Thermal magnetization of the spin-½ Ising ferromagnet in a tilted field on the sawtooth chain at T = 8

The infinite sawtooth chain has sites A and B in each cell (x). With a bare letter meaning cell 0, the bonds of type 1 are the translates of A–B and A–B(−1); those of type 2 are the translates of A–A(1). Each site has Pauli matrices X, Y, Z, and H is the sum of −ZᵢZⱼ over bonds of type 1, −2 ZᵢZⱼ over bonds of type 2 and −Xᵢ − Zᵢ over sites. Bound ⟨Z₁⟩, where spin 1 is on A, in any equilibrium state at temperature T = 8 that has all of H's symmetries.

Bounds are rounded outwards (lower ones down, upper ones up), unless marked "about". Gaps come from the printed numbers.

In equilibrium no local operator a can lower the free energy, which gives the energy–entropy balance ⟨a†[H,a]⟩/T ≥ ⟨a†a⟩ ln(⟨a†a⟩/⟨aa†⟩). The right side is convex, and so at least its tangent (1 + t)⟨a†a⟩ − c⟨aa†⟩ whenever c ≥ eᵗ.

Number the nearby sites 2 = A(1), 3 = B, 4 = B(−1), 5 = A(−1), 6 = B(1), 7 = A(2). Then [H, X₁] = −2iY₁Z₃ − 2iY₁Z₄ − 4iY₁Z₂ − 4iY₁Z₅ − 2iY₁ and [H, Z₁] = 2iY₁, and so on. Symmetry, with complex conjugation, reduces the averages needed below to m₁ = ⟨Z₁⟩, m₂ = ⟨Z₁Z₂⟩, m₃ = ⟨X₁⟩, m₄ = ⟨Z₁Z₃⟩, m₅ = ⟨Z₃⟩, m₆ = ⟨Z₁Z₂Z₄⟩, m₇ = ⟨Z₁Z₂Z₃⟩, m₈ = ⟨Z₁Z₂Z₅⟩, m₉ = ⟨Z₂Z₄⟩, m₁₀ = ⟨Z₂Z₅⟩, m₁₁ = ⟨X₁Z₂⟩ and m₁₂ = ⟨X₁Z₃⟩. Each inequality is scaled to whole numbers.

For a lower bound:
a = X₂ + iY₂ + Z₁X₂ + iZ₁Y₂ has ⟨a†a⟩ = 4 − 4m₂, ⟨aa†⟩ = 4 + 8m₁ + 4m₂ and ⟨a†[H,a]⟩ = −24 − 16m₁ + 40m₂ + 8m₃ + 8m₄ − 16m₅ + 8m₆ + 8m₇ + 16m₈ − 8m₉ − 16m₁₀, and with t = 1/8, c = 17/15 gives −89 + 212m₁ + 421m₂ + 30m₃ + 30m₄ − 60m₅ + 30m₆ + 30m₇ + 60m₈ − 30m₉ − 60m₁₀ ≥ 0.
a = X₂ + iY₂ + Z₂ − iZ₁Y₂ has ⟨a†a⟩ = 4 − 4m₁ + 2m₂ + 2m₃ − 2m₁₁, ⟨aa†⟩ = 4 − 2m₂ − 2m₃ + 2m₁₁ and ⟨a†[H,a]⟩ = 8 − 20m₁ + 20m₂ + 6m₃ + 16m₄ − 8m₅ − 4m₆ − 4m₇ − 8m₈ + 4m₉ + 8m₁₀ − 12m₁₁ − 4m₁₂, and with t = 1, c = 11/4 gives 16 + 22m₁ − 28m₂ − 35m₃ + 8m₄ − 4m₅ − 2m₆ − 2m₇ − 4m₈ + 2m₉ + 4m₁₀ + 32m₁₁ − 2m₁₂ ≥ 0.
a = X₂ + iY₂ − Z₁X₂ − iZ₁Y₂ has ⟨a†a⟩ = 4 − 8m₁ + 4m₂, ⟨aa†⟩ = 4 − 4m₂ and ⟨a†[H,a]⟩ = 8 − 32m₁ + 24m₂ + 8m₃ + 24m₄ − 16m₅ − 8m₆ − 8m₇ − 16m₈ + 8m₉ + 16m₁₀ − 8m₁₁, and with t = 1, c = 11/4 gives 4 + 12m₁ − 16m₂ + m₃ + 3m₄ − 2m₅ − m₆ − m₇ − 2m₈ + m₉ + 2m₁₀ − m₁₁ ≥ 0.
a = X₁X₂ + iX₁Y₂ + iY₁X₂ − Y₁Y₂ has ⟨a†a⟩ = 4 − 8m₁ + 4m₂, ⟨aa†⟩ = 4 + 8m₁ + 4m₂ and ⟨a†[H,a]⟩ = −16 + 16m₂ + 8m₃ + 48m₄ − 32m₅ − 16m₆ − 16m₇ − 32m₈ + 16m₉ + 32m₁₀ − 8m₁₁, and with t = 3/2, c = 9/2 gives 6 + 56m₁ + 10m₂ + m₃ + 6m₄ − 4m₅ − 2m₆ − 2m₇ − 4m₈ + 2m₉ + 4m₁₀ − m₁₁ ≥ 0.
The positive operator (1 + Z₃)(1 − Z₂) gives 1 − m₁ − m₄ + m₅ ≥ 0.
Added with weights 2, 2, 51, 3, 237, these make 313 + 1011m₁ + 44m₃ + 10m₄ − 5m₅ − m₆ − m₇ − 2m₈ + m₉ + 2m₁₀ + 10m₁₁ − 4m₁₂ ≥ 0. As no m exceeds 1 in size, m₁ ≥ −131/337, about −0.389.

For an upper bound:
a = X₂ − iY₂ has ⟨a†a⟩ = 2 + 2m₁, ⟨aa†⟩ = 2 − 2m₁ and ⟨a†[H,a]⟩ = 4 + 20m₁ + 16m₂ + 2m₃ + 8m₄ + 8m₅, and with t = 2, c = 15/2 gives 38 − 74m₁ + 8m₂ + m₃ + 4m₄ + 4m₅ ≥ 0.
As no m exceeds 1 in size, m₁ ≤ 55/74, about 0.743.

Imposing this for every a on k connected sites, at 12 equally spaced t up to ±1.1, with stationarity and positive density matrices on k + 1 sites, is a semidefinite program. Gaps are relative to a 14-site cluster's uncertified 0.25.
k | shapes of k sites | unknown averages | m₁ ≥ | m₁ ≤ | gap | time
1 | 2 | 13 | −0.467 | 0.691 | 463% | 0.1 s
2 | 2 | 70 | 0.067 | 0.393 | 130% | 0.4 s
3 | 4 | 340 | 0.172 | 0.334 | 65% | 16 s

At k = 3, the range is [−0.964, 0.990] without the balance inequalities, [0.053, 0.907] with only the negative t, [0.071, 0.349] with only the positive t, and [0.159, 0.348] with four t up to ±0.9. Leaving out stationarity gives [0.167, 0.342]. At other temperatures, with the t spaced to suit, it is [0.034, 0.041] at T = 32, [0.075, 0.107] at T = 16, [0.345, 0.839] at T = 4 and [−0.320, 0.986] at T = 2.